Inner projections for two particles on a 3-sphere, with van der Waals repulsion

Two spin-½ fermions on the surface of a 3-sphere in ℝ⁴ have H = −½(∇₁² + ∇₂²) + V, with V = 80/r⁶ along the chord r, for unit radius. E is the lowest level of symmetry ¹D°, whose states are functions of r times (x₁y₂ − x₂y₁)(z₁ − z₂) + (x₁z₂ − x₂z₁)(y₁ − y₂).

Bounds are rounded outwards (lower ones down, upper ones up). Gaps come from the printed numbers.

Write the state as f(r) times the free state with orbital momenta 1 and 2. On f, H = 11/2 + K + V, and means ⟨…⟩ have the weight r⁶(4 − r²)^(3/2) on [0, 2]. Here Krᵏ = ¼k(k + 10) rᵏ − k(k + 5) rᵏ⁻², so Kr = −6/r + (11/4)r and Kr² = −14 + 6r². Its levels are 0, 6, 14, … ⟨Krᵏ⟩ = 0 and ⟨r⟩ = μ = (16384/3465)/π ≈ 1.505105 give ⟨r⁻¹⟩ = (11/24)μ, ⟨r²⟩ = 7/3, ⟨r³⟩ = (32/13)μ, ⟨r⁴⟩ = 6, ⟨r⁵⟩ = (256/39)μ, ⟨r⁶⟩ = 33/2, ⟨r⁷⟩ = (4096/221)μ, ⟨r⁸⟩ = 143/3, ⟨r⁹⟩ = (229376/4199)μ and ⟨r¹⁰⟩ = 143.

Schwarz's inequality gives V ≥ |g⟩⟨g|/⟨g²/V⟩ for any g. Choosing g = (K − ε)f makes this weaker repulsion solvable: it lifts as many of K's levels above ε as the quadratic form G = ⟨fg⟩ + ⟨g²/V⟩ has negative directions. Try f = 1, with Kf = 0 and 1/V = r⁶/80:
⟨r⁶f²⟩ = ⟨r⁶⟩ = 33/2.
So G = (33/160)ε² − ε, negative from 0 to 4.848. Hence E − 11/2 ≥ 4.848.

At ε = 5.341, one level must be lifted:
f = 1 − 2.52r + 1.54r²
g = 15.12/r − 26.901 + 6.52932r + 1.01486r²
⟨fg⟩ ≈ −3.20107
⟨g²/V⟩ ≈ 3.20067.
G ≈ −0.00040 < 0, so E − 11/2 ≥ 5.341. Bazley's projection on 1, 2, 4, 8 and 16 of K's eigenfunctions gives 4.848, 5.237, 5.3455, 5.348159 and 5.348175824.

Building f from the first n of 1, r, r², …, with Rayleigh–Ritz in the same, encloses E − 11/2. Gaps are relative to V's shift of this level, about 5.35.
n | lower | upper | gap | time
2 | 5.04 | 9.09 | 76% | 10 ms
3 | 5.34 | 5.66 | 6.0% | 9 ms
4 | 5.341 | 5.365 | 0.45% | 10 ms
6 | 5.3478 | 5.3495 | 0.032% | 20 ms
8 | 5.34815 | 5.34835 | 0.0037% | 40 ms
12 | 5.3481753 | 5.3481803 | 9.3×10⁻⁵% | 60 ms
16 | 5.348175831 | 5.348175909 | 1.5×10⁻⁶% | 0.11 s
So 10.848175831 ≤ E ≤ 10.848175909.